Two electrons in H₆⁴⁺, with neighbouring nuclei 0.4 bohr apart

Nuclei of charges 1, 1, 1, 1, 1 and 1 are fixed in order round a regular hexagon of side 0.4 bohr. In atomic units and in the continuum, an electron has h = −∇²/2 − Σ Zₖ/rₖ. Bound the lowest level E of H = h₁ + h₂ + 1/r₁₂.

Final and intermediate bounds are rounded outwards (lower ones down, upper ones up). Gaps come from the printed bounds.

1. The united atom. Sharing the kinetic energy and the repulsion as 1/6, 1/6, 1/6, 1/6, 1/6, 1/6 makes H an average of ions of charge 6. Their bare ground state has ⟨r₁₂⟩ = 35/96, so Bazley's projection gives E ≥ −36 + min(96/35, 27/2) = −1164/35 ≥ −33.26.

2. The two lowest levels e₁ and e₂ of h. With K = (κ² − ∇²)/2, each 1/rₖ is K/κ on e^(−κrₖ) and at most K/(2κ) on its K-orthogonal complement (Coulomb Sturmians). In K's inner product their normalized overlap is S = (1 + κd)e^(−κd) at distance d. So h's nth level is at least −κ²/2 if Σ Zₖ + λₙ ≤ 2κ, where λₙ is the nth largest eigenvalue of SₖₗZₗ.
At κ = 4.27, S is at most 0.4908 (d = 0.4), 0.2055 (d = 0.4√3) and 0.1451 (d = 0.8), and λ₁ is at most the largest row sum:
nuclei 1, 2, 3, 4, 5 and 6: 1 + 2·0.4908 + 2·0.2055 + 0.1451 ≤ 2.538
As 6 + 2.538 ≤ 2·4.27, e₁ ≥ −4.27²/2 ≥ −9.12.
At κ = 3.69, S, rounded up by less than 0.001, is 0.566, 0.276 and 0.207, and by interlacing λ₂ is at most the largest absolute row sum after subtracting 0.565 from every S:
nuclei 1, 2, 3, 4, 5 and 6: 0.435 + 2·0.001 + 2·0.29 + 0.359 = 1.376
As 6 + 1.376 ≤ 2·3.69, e₂ ≥ −6.81. Without repulsion, E ≥ −2·9.12 = −18.24.

3. Projecting on the unknown orbital. With Δ = e₂ − e₁, the dipole sum rule limits each coordinate's variance in h's ground state to 1/(2Δ), so ⟨r₁₂⟩ ≤ √(3/Δ) for two electrons in it. Bazley's bound 2e₁ + min(√(Δ/3), Δ) rises with both levels, so their lower bounds may stand in.
E ≥ −2·9.12 + min(√(2.31/3), 2.31) ≥ −17.37.

4. A trial state. Put both electrons in (1 + s)e^(−s) at the centre of charge, with s = 3.7r. Its kinetic energy is (3/14)·3.7², its self-repulsion is (5373/12544)·3.7, and its potential is 3.7·v(s), with v = 1/s − (1/s + 19/14 + 5s/7 + s²/7)e^(−2s).
Charge 6 at distance 0.4: s = 1.48 and v ≥ 0.49934.
So E ≤ (3/7)·3.7² − 7.4·(6·0.49934) + (5373/12544)·3.7 ≤ −14.71.

Result: −17.37 ≤ E ≤ −14.71. Relative to the trial state's total binding, 14.71, the gaps are 126% (united atom), 24.0% (no repulsion) and 18.1% (sum rule). A Gaussian basis gives e₁ ≈ −8.40 and e₂ ≈ −4.49 (uncertified), with which step 3 would give −15.66.

Second case. Nuclei of charges 1, 1, 1, 1, 1 and 1 are fixed in order round a regular hexagon of side 0.6 bohr.

1. The united atom. As in the last case.

2. The two lowest levels e₁ and e₂ of h.
At κ = 3.93, S is at most 0.3177 (d = 0.6), 0.0857 (d = 0.6√3) and 0.0512 (d = 1.2), and λ₁ is at most the largest row sum:
nuclei 1, 2, 3, 4, 5 and 6: 1 + 2·0.3177 + 2·0.0857 + 0.0512 = 1.858
As 6 + 1.858 ≤ 2·3.93, e₁ ≥ −3.93²/2 ≥ −7.73.
At κ = 3.72, S, rounded up by less than 0.001, is 0.347, 0.102 and 0.063, and by interlacing λ₂ is at most the largest absolute row sum after subtracting 0.346 from every S:
nuclei 1, 2, 3, 4, 5 and 6: 0.654 + 2·0.001 + 2·0.245 + 0.284 = 1.43
As 6 + 1.43 ≤ 2·3.72, e₂ ≥ −6.92. Without repulsion, E ≥ −2·7.73 = −15.46.

3. Projecting on the unknown orbital.
E ≥ −2·7.73 + min(√(0.81/3), 0.81) ≥ −14.95.

4. A trial state. Put both electrons in (1 + s)e^(−s) at the centre of charge, with s = 2.8r. Its kinetic energy is (3/14)·2.8², its self-repulsion is (5373/12544)·2.8, and its potential is 2.8·v(s), with v = 1/s − (1/s + 19/14 + 5s/7 + s²/7)e^(−2s).
Charge 6 at distance 0.6: s = 1.68 and v ≥ 0.47173.
So E ≤ (3/7)·2.8² − 5.6·(6·0.47173) + (5373/12544)·2.8 ≤ −11.29.

Result: −14.95 ≤ E ≤ −11.29. Relative to the trial state's total binding, 11.29, the gaps are 195% (united atom), 36.9% (no repulsion) and 32.4% (sum rule). A Gaussian basis gives e₁ ≈ −6.53 and e₂ ≈ −4.16 (uncertified), with which step 3 would give −12.17.

Third case. Nuclei of charges 1, 1, 1, 1, 1 and 1 are fixed in order round a regular hexagon of side 0.8 bohr.

1. The united atom. As in the last case.

2. The two lowest levels e₁ and e₂ of h.
At κ = 3.75, S is at most 0.1992 (d = 0.8), 0.0344 (d = 0.8√3) and 0.0174 (d = 1.6), and λ₁ is at most the largest row sum:
nuclei 1, 2, 3, 4, 5 and 6: 1 + 2·0.1992 + 2·0.0344 + 0.0174 ≤ 1.485
As 6 + 1.485 ≤ 2·3.75, e₁ ≥ −3.75²/2 ≥ −7.04.
At κ = 3.67, S, rounded up by less than 0.001, is 0.209, 0.038 and 0.020, and by interlacing λ₂ is at most the largest absolute row sum after subtracting 0.208 from every S:
nuclei 1, 2, 3, 4, 5 and 6: 0.792 + 2·0.001 + 2·0.171 + 0.189 = 1.325
As 6 + 1.325 ≤ 2·3.67, e₂ ≥ −6.74. Without repulsion, E ≥ −2·7.04 = −14.08.

3. Projecting on the unknown orbital.
E ≥ −2·7.04 + min(√(0.3/3), 0.3) = −13.78.

4. A trial state. Put both electrons in (1 + s)e^(−s) at the centre of charge, with s = 2.3r. Its kinetic energy is (3/14)·2.3², its self-repulsion is (5373/12544)·2.3, and its potential is 2.3·v(s), with v = 1/s − (1/s + 19/14 + 5s/7 + s²/7)e^(−2s).
Charge 6 at distance 0.8: s = 1.84 and v ≥ 0.45018.
So E ≤ (3/7)·2.3² − 4.6·(6·0.45018) + (5373/12544)·2.3 ≤ −9.17.

Result: −13.78 ≤ E ≤ −9.17. Relative to the trial state's total binding, 9.17, the gaps are 263% (united atom), 53.5% (no repulsion) and 50.3% (sum rule). A Gaussian basis gives e₁ ≈ −5.36 and e₂ ≈ −3.79 (uncertified), with which step 3 would give −10.00.